Using the spin of an open shell in a 2-RDM bound: 8 electrons in 7 orbitals of triplet methylnitrene with its C–N bond stretched to 2.05 Å

Triplet methylnitrene (CH₃N, SMILES C[N]), with its C–N bond stretched from 1.35 to 2.05 Å. Its heavy atoms lie along y. Bond lengths in Å: C–H4 1.11. We keep 8 electrons in 7 localized ROHF/def2-SVP orbitals of the triplet, and freeze the other 8. Filled in the mean field: 1 = s(N), 2 = σ(C–H4), 3 = σ(C–N). Half filled: 4 = px(N), 5 = pz(N). Empty: 6 = σ*(C–N), 7 = σ*(C–H4).

H = Σ h_pq E_pq + ½ Σ (pq|rs)(E_pq E_rs − δ_qr E_ps), where E_pq = a_p†a_q + b_p†b_q, and a and b annihilate up and down electrons. Our bounds are for this finite model, defined by these rounded integrals, with h_pq = h_qp, (pq|rs) = (qp|rs) = (rs|pq) and all others zero. Repulsion integrals under 10 were replaced by their mean field. All energies are in millihartree.
h11 = −4041, h22 = −2888, h33 = −3468, h44 = −3679, h55 = −3682, h66 = −3170, h77 = −2020, h12 = −8, h13 = −232, h16 = 84, h23 = −93, h24 = −7, h25 = −34, h26 = −112, h27 = −219, h36 = 480, h37 = 3, h47 = 5, h57 = 45, h67 = −104
(11|11) = 704, (11|22) = 205, (11|33) = 462, (11|44) = 662, (11|55) = 662, (11|66) = 455, (11|77) = 203, (22|22) = 695, (22|33) = 336, (22|44) = 217, (22|55) = 218, (22|66) = 386, (22|77) = 629, (33|33) = 529, (33|44) = 475, (33|55) = 475, (33|66) = 515, (33|77) = 334, (44|44) = 703, (44|55) = 632, (44|66) = 461, (44|77) = 215, (55|55) = 703, (55|66) = 461, (55|77) = 216, (66|66) = 544, (66|77) = 386, (77|77) = 624
(13|13) = 53, (14|14) = 131, (15|15) = 131, (16|16) = 57, (23|23) = 14, (26|26) = 22, (27|27) = 151, (34|34) = 24, (35|35) = 24, (36|36) = 175, (37|37) = 13, (45|45) = 35, (46|46) = 20, (56|56) = 20, (67|67) = 20
(11|13) = −23, (11|16) = 38, (11|25) = 13, (11|26) = 16, (11|27) = 22, (11|36) = −186, (11|37) = −11, (11|57) = −16, (11|67) = 14, (22|13) = 13, (22|16) = −29, (22|24) = 11, (22|25) = −19, (22|36) = 114, (22|37) = 26, (33|13) = 48, (33|16) = −45, (33|23) = 21, (33|26) = 24, (33|27) = 64, (33|36) = −42, (33|67) = 10, (44|13) = 18, (44|23) = 10, (44|25) = 12, (44|26) = 16, (44|27) = 24, (44|36) = −176, (44|37) = −10, (44|57) = −14, (44|67) = 13, (55|13) = 18, (55|23) = 10, (55|25) = 14, (55|26) = 17, (55|27) = 24, (55|36) = −176, (55|37) = −10, (55|57) = −16, (55|67) = 13, (66|13) = 31, (66|16) = −37, (66|23) = 17, (66|26) = 18, (66|27) = 87, (77|13) = 13, (77|16) = −29, (77|24) = 10, (77|25) = −17, (77|36) = 115, (77|37) = 21
(13|16) = −53, (13|36) = −10, (14|34) = 21, (14|46) = −16, (15|35) = 21, (15|56) = −16, (23|26) = 17, (23|27) = 14, (23|67) = 12, (26|37) = 11, (26|67) = 17, (27|36) = 41, (34|46) = −21, (35|56) = −21, (37|67) = 14

How cheaply can we narrow the window on the energy E of the lowest triplet, and how much comes from its spin alone? The variational 2-RDM (two-electron reduced density matrix) lower bound, or bootstrap, is a semidefinite program. Its unknowns are the one- and two-body moments (expectation values), and it minimizes ⟨H⟩ under conditions that the true state meets. The moments that it finds, the minimizer, need not be those of any state. They can be taken real, and averaged over spin rotations. For an open shell, averaging over rotations makes the program smaller but the bound weaker. We start with the sum rules ⟨N⟩ = 8, ⟨E_pq N⟩ = 8⟨E_pq⟩ and ⟨S²⟩ = 2, and with ⟨O†O⟩ ≥ 0 for every O that removes two electrons (the P condition), adds two (Q) or moves one (G). Our plan from the start is to take the state with Sz = S in place of the average over rotations. In the first step we compare that with some cheap conditions, and then we set a target for the gap. At each later step we try further conditions, going on to larger ones, up to a limit, if none gains much. We shortlist them by their results, and from that list keep the cheapest that meets the target, or else the cheapest that gains at least two thirds as much as the best.

For orbital 1, say, α1 = a1†a1, β1 = b1†b1, α1′ = 1 − α1, n1 = E11, m1 = 2 − n1, q1 = n1 − 1, S1 is its spin, and z1, s1 and d1 project on zero, single and double occupation. A configuration lists the number of electrons in each orbital. The upper bound comes from a trial state, here the lowest triplet eigenvector, at −16715.530. Its main configurations, with their weights rounded down, are 2221100 89.0%, 2201120 5.7%, 2211110 3.7%, 2021102 0.72%, 1211120 0.22%, 2111111 0.16%. Numbers are computed in floating point unless they are called proved. Proved bounds are rounded outwards. Unproved energies and gains can be off by 1 in their last digit, as we round them so that they add up. Working uses the printed numbers, an expectation value given without working uses the unrounded moments, and a 0 may be a small number rounded.

Step 1. P, Q and G give −16724.494, which leaves a gap of 8.964. We show a few of the moments, rounded, in units of 10⁻⁴. We mostly pick ones that differ a lot from the trial state's, or that a test below depends on.
moment | meaning | trial state | minimizer
d7 | σ*(C–H4) doubly occupied | 81 | 99
S3·S4 | spin correlation of σ(C–N) and px(N) | −41 | 103
S3·S5 | spin correlation of σ(C–N) and pz(N) | −41 | 71
S4·S6 | spin correlation of px(N) and σ*(C–N) | −143 | 3
S5·S6 | spin correlation of pz(N) and σ*(C–N) | −143 | −7
S5·S7 | spin correlation of pz(N) and σ*(C–H4) | 0 | −129
E63² | a pair from σ(C–N) to σ*(C–N) | −4557 | −4971
Against the trial state, the minimizer changes the terms of H that move no electrons by +13.85. Among the others, it saves most on moving a pair from σ(C–N) to σ*(C–N) (−7.24), then an electron from σ(C–N) to σ*(C–N) (−6.52).

In this step we search separately for inequalities that involve the total spin, and reserve up to two numbered tests for them, even if other kinds of test promise more. To find the other numbered tests, we scan thousands of simple inequalities at the minimizer, and pick a few that it breaks, favouring short ones with a large estimated gain.

(1) While σ(C–N) holds one electron, the other orbitals have spin ½ or 3/2, to make 1 in all. Then S3·S = ½(S² + S3² − (S − S3)²) is 1 or −½. So S3·S ≤ s3.
⟨S3·S⟩ = ⟨¾ s3 + S1·S3 + S2·S3 + S3·S4 + S3·S5 + S3·S6 + S3·S7⟩ = ¾(164) + (−28) + (−22) + 103 + 71 + 20 + 6 = 273
⟨s3 − S3·S⟩ = 164 − 273 = −109, which is impossible. The trial state gives 137. Mixing in 109/246 ≈ 44% of the trial state would repair it, so alone it can close at most that much of the gap.

(2) An odd number of electrons in pz(N) leaves a net spin. With Y = q5 and T = S5 + 2 S7, Y + 2Tz is odd, so its square is at least 1, and averaging over rotations gives 3Y² + 4T² ≥ 3.
⟨Y²⟩ = ⟨1 − s5⟩ = 10000 − 9949 = 51
⟨T²⟩ = ⟨¾ s5 + 3 s7 + 4 S5·S7⟩ = ¾(9949) + 3(19) + 4(−129) ≈ 7003
⟨3Y² + 4T² − 3⟩ = 3(51) + 4(7003) − 30000 = −1835, which is impossible. The trial state gives 260.

Erdahl's T2 condition is ⟨O†O + OO†⟩ ≥ 0 for any sum O of products of a creator followed by two annihilators. The three-body terms cancel.
(3) This tests the amplitude for moving an electron from σ(C–N) to σ*(C–N) with the T2 operators u = E46a3, v = E43a3 and w = E46a6, writing (u,v) for ⟨u†v + vu†⟩.
(u,u) = ⟨½ m3 + ½ n6 + ½ m3q4 − ½ m3n6 − ½ q4n6 − 2 S4·S6⟩ = ½(1736) + ½(1791) + ½(17) − ½(3298) − ½(6) − 2(3) = 114
(v,v) = ⟨½ − ½ m3 − ½ q4 + z3 + ½ m3q4⟩ = 5000 − ½(1736) − ½(21) + 786 + ½(17) = 4916
(w,w) = ⟨½ + ½ q4 − ½ n6 + d6 − ½ q4n6⟩ = 5000 + ½(21) − ½(1791) + 815 − ½(6) = 4927
(u,v) = ⟨½ E63 − ½ E63m3 + ½ E43E64⟩ = ½(383) − ½(−154) + ½(2415) = 1476
(u,w) = ⟨−½ E63 + ½ E63n6 − ½ E63q4 − ½ E43E64⟩ = −½(383) + ½(−188) − ½(18) − ½(2415) = −1502
(v,w) = ⟨½ E63²⟩ = ½(−4971) = −2485.5
For O = 4u − v + w, (O,O) = 16(114) + 4916 + 4927 − 8(1476) + 8(−1502) − 2(−2485.5) = −7186, which is impossible. The trial state gives 1565.

T2′ extends T2 by letting each of its two squares add its own single annihilators, on any of the same orbitals, to O. Braces limit O to some orbitals. Three sets in braces give the orbitals for each of O's three factors. Doublet or quartet limits O to that spin. Three-positivity is ⟨O†O⟩ ≥ 0 for every O with terms of degree one and three, with the three-body moments as new unknowns.
A condition's cost is its number of Lagrange multipliers: one for an equation or inequality, and r(r + 1)/2 for each spin block with r rows, which makes 3724 for P, Q and G. Its least eigenvalue is that of its matrix at the current minimizer, in the moments' units, with a row for each distinct product of operators. Its gain is the rise in the bound when we add it and solve again. Higher moments are chosen to make the least eigenvalue as large as possible, even where kept conditions share them.
Instead of averaging over rotations, we can take the member |ψ⟩ of the multiplet with Sz = S. Its up and down moments are then separate unknowns, the sum rules say that N↑ − 5, N↓ − 3 and S₊ = Σ a_p†b_p annihilate it, and each block has one change in Sz instead of one spin.
To search for good orbitals for a type of condition, we estimate the gains of many choices, solve with up to three of the most promising, and list the best. Other candidates may just take the orbitals of a numbered test. In all we solve with 16 conditions, and list 10.
condition | cost | least eigenvalue | gain
(2) alone | 1 | – | 0.069
(1) alone | 1 | – | 0.116
(3) with any coefficients | 6 | −450 | 0.784
T2 on {4}†{3,6}{3,6} | 11 | −300 | 1.559
(2) for every choice of orbitals | 42 | – | 0.237
three-positivity on {3,4,6} | 1094 | −270 | 2.035
quartet T2 on {3,4,5,6,7} | 1275 | −197 | 1.874
T2′ on {3,4,5,6} | 2928 | −446 | 4.660
T2 on {3,4,5,6,7}†{3,4,6}{3,5,6} | 2950 | −430 | 4.023
P, Q and G for Sz = S | 10675 | – | 6.907
Taking Sz = S gains most in this table, but we put a low cap on the others' cost. Adding all of T1 instead, as defined below, would gain 7.423 at a cost of 6958. As planned, we take Sz = S from now on, and the gap falls to 2.057. We set a target of 0.2.

Step 2.
moment | meaning | trial state | minimizer
z2 | σ(C–H4) empty | 82 | 97
m2m3 | holes in σ(C–H4) times holes in σ(C–N) | 47 | 103
m2n6 | holes in σ(C–H4) times electrons in σ*(C–N) | 56 | 139
α4 − β4 | spin density of px(N) | 9813 | 9806
α5 − β5 | spin density of pz(N) | 9814 | 9798

T1 is like T2, but for products of three annihilators. The negative eigenvalues of the whole T1 matrix, over spin orbitals, add up to −450 in those units, with most weight on products of the orbitals 267 (18%), 237 (10%), 236 (6%) and 367 (5%).

(4) The spin of σ*(C–N) can couple to σ(C–H4) only while that holds one electron, and S2·S6 is −¾ in a singlet and ¼ in a triplet. So S2·S6 ≤ ¼ s2.
⟨¼ s2 − S2·S6⟩ = ¼(13) − 8 = −4.75, which is impossible. The trial state gives 1.5. So alone it can close at most 4.75/6.25 ≈ 76% of the gap.

(5) X = α6 + β7 − β2′ takes integer values, so X(X − 1) ≥ 0.
⟨½X(X − 1)⟩ = ⟨β2′ − β2′α6 − β2′β7 + α6β7⟩ = 105 − 47 − 97 + 32 = −7, which is impossible. The trial state gives 7.2.

(6) This tests the amplitude for moving two electrons from σ(C–H4) and σ*(C–N) to σ(C–N) and σ*(C–H4) with the T2 operators u = a3†a2a7, v = b6†a7b7 and w = b2†b3a7.
(u,u) = ⟨α2α3′α7 + α2′α3α7′⟩ = ⟨α2′ − α2′α3′ − α2′α7 + α3′α7⟩ = 101 − 18 − 100 + 19 = 2
(v,v) = ⟨β6′α7β7 + β6α7′β7′⟩ = ⟨β6 − β6α7 − β6β7 + α7β7⟩ = 777 − 31 − 19 + 93 = 820
(w,w) = ⟨β2′β3α7 + β2β3′α7′⟩ = ⟨β3′ − β2′β3′ + β2′α7 − β3′α7⟩ = 945 − 30 + 95 − 36 = 974
(u,v) = ⟨−a3†b7†b6a2⟩ = 80
(u,w) = ⟨a3†b3†b2a2⟩ = 73
(v,w) = ⟨−b2†b7†b6b3⟩ = 1
For O = 19u − 2v − w, (O,O) = 361(2) + 4(820) + 974 − 76(80) − 38(73) + 4(1) = −3874, which is impossible. The trial state gives 2204. So alone it can close at most 3874/6078 ≈ 64% of the gap.

We can ask that a few orbitals have a positive reduced density matrix, with only the electron numbers and spins that the other orbitals can complete. Its higher moments are new unknowns, shared with any other condition on those orbitals. Spin-resolved P, Q and G count only the part of O|ψ⟩ whose spin equals its Sz = M ≥ 0. With O′ = [S₊, O] and O″ = [S₊, O′], its squared norm is ⟨O†O⟩ − ⟨O′†O′⟩/(2M + 2) + ⟨O″†O″⟩/(2(2M + 2)(2M + 3)).
We solve with 12 conditions, and list 10.
condition | cost | least eigenvalue | gain
(4) alone | 1 | – | 0.026
(6) alone | 1 | – | 0.171
(4) for every choice of orbitals | 42 | – | 0.067
density matrix of {2,6,7} | 218 | – | 0.737
T1 on {2,3,6,7} | 620 | −33 | 1.289
density matrices of {1,2,7}, {2,3,7} and {2,6,7} | 654 | – | 0.883
spin-resolved Q | 1687 | −5.9 | 0.024
spin-resolved P | 1687 | −2.3 | 0.017
T1 on {1,2,3,6,7} | 2660 | −35 | 1.496
spin-resolved G | 7301 | −16 | 0.319
We keep T1 on {2,3,6,7}, and the gap falls to 0.768.

Step 3.
moment | meaning | trial state | minimizer
m2n6 | holes in σ(C–H4) times electrons in σ*(C–N) | 56 | 100
n6n7 | electrons in σ*(C–N) times electrons in σ*(C–H4) | 49 | 93
α4 − β4 | spin density of px(N) | 9813 | 9805
α5 − β5 | spin density of pz(N) | 9814 | 9804
E72E63 | electrons from σ(C–H4) to σ*(C–H4) and from σ(C–N) to σ*(C–N) | −591 | −673

The negative eigenvalues of T1 add up to −245, led by 267 (8%), 237 (6%), 257 (5%) and 236 (5%). Those of T2 add up to −1209, led by 2†27 (3%), 2†17 (3%), 6†27 (3%) and 3†27 (3%).

We solve with 9 conditions, and list 6.
condition | cost | least eigenvalue | gain
spin-resolved Q | 1687 | −5.5 | 0.041
spin-resolved P | 1687 | −1.2 | 0.005
T1 on {2,3,5}{5,6,7}{2,3,6,7} | 2272 | −8.8 | 0.046
T1 on {1,2,3,6,7} | 2660 | −7.8 | 0.207
T2 on {2,3,5,6,7}†{7}{2,5,6,7} | 2790 | −4.1 | 0.009
spin-resolved G | 7301 | −20 | 0.150
The last addition has raised the gain of spin-resolved Q from 0.024 to 0.041. We keep T1 on {1,2,3,6,7}, and the gap falls to 0.561.

Step 4.
moment | meaning | trial state | minimizer
m3 | holes in σ(C–N) | 1586 | 1593
m2n6 | holes in σ(C–H4) times electrons in σ*(C–N) | 56 | 84
α4 − β4 | spin density of px(N) | 9813 | 9806
α5 − β5 | spin density of pz(N) | 9814 | 9808
E72E63 | electrons from σ(C–H4) to σ*(C–H4) and from σ(C–N) to σ*(C–N) | −591 | −651
Against the trial state, the minimizer changes the terms of H that move no electrons by +1.24. Among the others, it saves most on moving two electrons from σ(C–H4) and σ(C–N) to σ*(C–N) and σ*(C–H4) (−0.51), then a pair from s(N) to σ*(C–N) (−0.25), then an electron from σ(C–N) to σ*(C–N) (−0.21).

The negative eigenvalues of T1 add up to −151, led by 267 (11%), 257 (6%), 237 (6%) and 135 (5%). Those of T2 add up to −746, led by 2†27 (3%), 7†27 (3%), 6†27 (3%) and 6†36 (2%).

(7) X = β1′ + β3′ − β5 takes integer values, so X(X − 1) ≥ 0.
⟨½X(X − 1)⟩ = ⟨β5 + β1′β3′ − β1′β5 − β3′β5⟩ = 97 + 0 − 5 − 95 = −3, which is impossible. The trial state gives 0.5.

(8) O = 2 b1†b6† + b3†b6† leads to M = 0, and has O′ = 2 b1†a6† + b3†a6† + 2 a1†b6† + a3†b6† and O″ = 4 a1†a6† + 2 a3†a6†.
⟨O†O⟩ = ⟨4 β1′ + β3′ − 4 β1′β6 − β3′β6 − 4 b3†b1 + 4 b3†b1β6⟩ = 174
⟨O′†O′⟩ = ⟨4 α1′ + 4 β1′ + α3′ + β3′ − 4 β1′α6 − 4 α1′β6 − 8 a1†b6†b1a6 − β3′α6 − α3′β6 − 2 a3†b6†b3a6 − 4 a3†a1 − 4 b3†b1 − 4 a6†b3†b6a1 + 4 b3†b1α6 + 4 a3†a1β6 − 4 a3†b6†b1a6⟩ = 366
⟨O″†O″⟩ = ⟨16 α1′ + 4 α3′ − 16 α1′α6 − 4 α3′α6 − 16 a3†a1 + 16 a3†a1α6⟩ = 4
So the part with that spin has a squared norm proportional to 12⟨O†O⟩ − 6⟨O′†O′⟩ + ⟨O″†O″⟩ = 12(174) − 6(366) + 4 = −104, which is impossible. The trial state gives 13.

We solve with 19 conditions, and list 12. From a long list like this one we also drop some at random, but never the best of all.
condition | cost | least eigenvalue | gain
(8) alone | 1 | – | 0.019
(7) for every choice of orbitals | 35 | – | 0.008
density matrix of {1,3,5} | 218 | – | 0.016
density matrix of {2,5,7} | 218 | – | 0.017
spin-resolved Q | 1687 | −2.9 | 0.039
spin-resolved P | 1687 | −1.1 | 0.001
T2 on {2,3,4,5,6,7}†{2,5,7}{2,5,7} | 5598 | −8.1 | 0.021
spin-resolved G | 7301 | −11 | 0.092
T1 on {2,3,4,5,6,7} | 8610 | −8.0 | 0.179
T2′ on {2,3,6,7} | 9912 | −3.8 | 0.115
T1 on {2,5,7}{1,2,3,6,7}{1,2,4,6,7} | 13424 | −5.9 | 0.205
T2 on {1,2,3,6,7}†{2,5,6}{3,5,7} | 17390 | −7.7 | 0.053
We keep T1 on {2,3,4,5,6,7}, and the gap falls to 0.382.

Step 5. The unit is now 10⁻⁵.
moment | meaning | trial state | minimizer
m1m2 | holes in s(N) times holes in σ(C–H4) | 11 | 185
m1n7 | holes in s(N) times electrons in σ*(C–H4) | 14 | 155
α4 − β4 | spin density of px(N) | 98133 | 98098
α5 − β5 | spin density of pz(N) | 98140 | 98088
E72E63 | electrons from σ(C–H4) to σ*(C–H4) and from σ(C–N) to σ*(C–N) | −5906 | −6427

The negative eigenvalues of T1 add up to −291, led by 156 (11%), 135 (8%), 267 (7%) and 237 (7%). Those of T2 add up to −3128, led by 2†17 (5%), 6†36 (5%), 3†36 (3%) and 1†36 (3%).

(9) O = b1†b3† leads to M = 0, and has O′ = b1†a3† + a1†b3† and O″ = 2 a1†a3†.
⟨O†O⟩ = ⟨β1′β3′⟩ = 3
⟨O′†O′⟩ = ⟨β1′α3′ + α1′β3′ − 2 a1†b3†b1a3⟩ = 142 + 113 − 2(117) = 21
⟨O″†O″⟩ = ⟨4 α1′α3′⟩ = 4(2) = 8
So the part with that spin has a squared norm proportional to 12⟨O†O⟩ − 6⟨O′†O′⟩ + ⟨O″†O″⟩ = 12(3) − 6(21) + 8 = −82, which is impossible. The trial state gives 0.1.

condition | cost | least eigenvalue | gain
(9) alone | 1 | – | 0.003
density matrices of {1,2,3}, {1,3,5}, {1,3,6} and {1,5,6} | 872 | – | 0.057
spin-resolved Q | 1687 | −29 | 0.033
spin-resolved P | 1687 | −0.26 | 0.000
spin-resolved G | 7301 | −77 | 0.075
T1 on {1,2,3,5,6,7} | 8610 | −28 | 0.028
T1 on {2,5,7}{1,2,3,6,7}{1,2,4,6,7} | 13424 | −21 | 0.037
T1 on {3,4,5,6,7}{3,4,5,6,7}{1,2,4,5,6,7} | 15450 | −15 | 0.012
T2′ on {2,3,6,7}†{1,3,6}{2,3,6,7} | 17334 | −64 | 0.191
all of T1 | 23016 | −30 | 0.061
We keep T2′ on {2,3,6,7}†{1,3,6}{2,3,6,7}, and the gap falls to 0.191.

That meets the target. All three spin-resolved conditions, in place of our additions, would leave 1.711. Leaving out each addition in turn would lose 0.000, 0.064, 0.160 and 0.191. So T1 on {2,3,6,7}, the costliest that the target can spare, could now be dropped, which would save 620 and leave a gap of 0.191. For comparison, P, Q and G for Sz = S would leave 0.321 with all of T1 at a cost of 23016, or 0.018 with all of T2′ at a cost of 276276.

For the conditions that we kept, the Lagrange multipliers write H as a constant plus terms with nonnegative expectation values (a sum-of-squares certificate, too long to print). Rounding them and the trial state, checking in exact arithmetic and rounding the result outwards proves −16715.721 ≤ E ≤ −16715.529.
Evaluating the certificate in the trial state shows where the remaining gap is, rounded so as to add up: 0.003 in P, 0.018 in Q, 0.078 in G, 0.020 in T1 on {1,2,3,6,7}, 0.026 in T1 on {2,3,4,5,6,7} and 0.046 in T2′ on {2,3,6,7}†{1,3,6}{2,3,6,7}. The other condition has under 0.001.